Ground-state energy of soft matter in 3 dimensions with the flat-topped repulsion exp(−(r/0.75)⁴)

Identical classical particles lie in 3 dimensions at mean density 1, with the pair energy v(r) = exp(−(r/0.75)⁴). They may coincide. Bound e₀, the infimum of the energy per particle e over all periodic configurations, with any cell and any number of particles in it.

Bounds are rounded outwards (lower ones down, upper ones up). Unless stated otherwise, gaps come from the printed bounds, and shares of the gap are rounded so that they add up.

Poisson summation gives, for any smooth and rapidly falling radial h,
e = [ĥ(0) − h(0)]/2 + ½ Σ n (v − h)(r) + ½ Σ m ĥ(k),
where n is the mean number of partners at distance r, m ≥ 0 is the Bragg intensity at |k| > 0 (1 for each reciprocal vector of a lattice), and transforms use exp(−2πik·x). The first term is Cohn and Kumar's bound if h ≤ v and ĥ ≥ 0. Numerically v̂(0) = 1.624, and v̂ dips to −0.054 at k = 1.18, so h = v isn't allowed. The bcc crystal has its first Bragg shell at 1.122, and putting that at the dip would take (1.122/1.18)³ = 0.86 particles per site.

The best trial crystal from a wider scan, and four of its rivals, with each pair on a site costing v(0) = 1. Both v and e use the unrounded r, and e covers all shells, with the tail bounded.
crystal | per site | first three r (n) on other sites | v(r) | e, at most
fcc | 1 | 1.122 (12), 1.587 (6), 1.944 (24) | 0.00662, 1.9×10⁻⁹, <10⁻¹² | 0.03975
ideal hcp | 1 | 1.122 (12), 1.587 (6), 1.833 (2) | 0.00662, 1.9×10⁻⁹, <10⁻¹² | 0.03975
bcc | 1 | 1.091 (8), 1.26 (6), 1.782 (12) | 0.0113, 0.000348, <10⁻¹² | 0.0464
fcc | 2 | 1.414 (24), 2 (12), 2.449 (48) | 3.23×10⁻⁶, <10⁻¹², <10⁻¹² | 0.501
ideal hcp | 2 | 1.414 (24), 2 (12), 2.309 (4) | 3.23×10⁻⁶, <10⁻¹², <10⁻¹² | 0.501

A certificate of degree 3. With x = πr² and y = πk², the transform takes x, x², x³ times e⁻ˣ to 1.5 − y, 3.75 − 5y + y², 13.125 − 26.25y + 10.5y² − y³ times e⁻ʸ. So
h = (0.3171 + 0.04118x + 0.05285x² − 0.01605x³) e⁻ˣ has
ĥ = (0.36640125 + 0.1158825y − 0.115675y² + 0.01605y³) e⁻ʸ.
Interval arithmetic proves h ≤ v and ĥ ≥ 0. It's nearly tight at r = 1.16 (v = 0.003271, h = 0.003256) and k = 1.16 (ĥ = 2.3×10⁻⁵). With ĥ(0) = 0.36640 it gives e₀ ≥ 0.024.

Higher degrees, verified in the same way, with the best of five widths. Gaps are relative to the upper bound. The shells (uncertified) are the first with a weight over 0.001 in the relaxed optimum, the cheapest n, m ≥ 0 that obey Poisson's formula to that degree. No configuration need have them.
degree | x/πr² | r (n) | k (m) | lower bound | gap | seconds (for that width)
3 | 1 | 1.158 (14.6) | 1.158 (14.6) | 0.0249 | 37% | 0.04
7 | 1 | 1.144 (13.5), 1.918 (33.5) | 1.144 (13.5), 1.918 (33.5) | 0.03036 | 24% | 0.06
15 | 1 | 1.142 (13.4), 1.873 (25.2), 2.254 (24.4) | 1.142 (13.4), 1.873 (25.2) | 0.03101 | 22% | 0.09
27 | 1 | 1.142 (13.4), 1.871 (24.9), 2.243 (23.8) | 1.142 (13.4), 1.871 (24.9) | 0.03103 | 22% | 0.2
41 | 1.5 | 1.142 (13.4), 1.871 (24.9), 2.242 (23.7) | 1.142 (13.4), 1.871 (24.9) | 0.03103 | 22% | 0.3
So 0.03103 ≤ e₀ ≤ 0.03975.

The gap, from unrounded values, shell by shell in the best trial state:
shell | n or m | share of gap
r = 1.122 | 12 | 11.9%
r = 1.587 | 6 | 34.3%
r = 1.944 | 24 | 1.1%
k = 1.091 | 8 | 18.0%
k = 1.26 | 6 | 30.1%
k = 1.782 | 12 | 2.5%
Farther shells supply 2.1%.

The last h also proves e₀ ≥ 0.222439ρ − 0.191409 at every density ρ.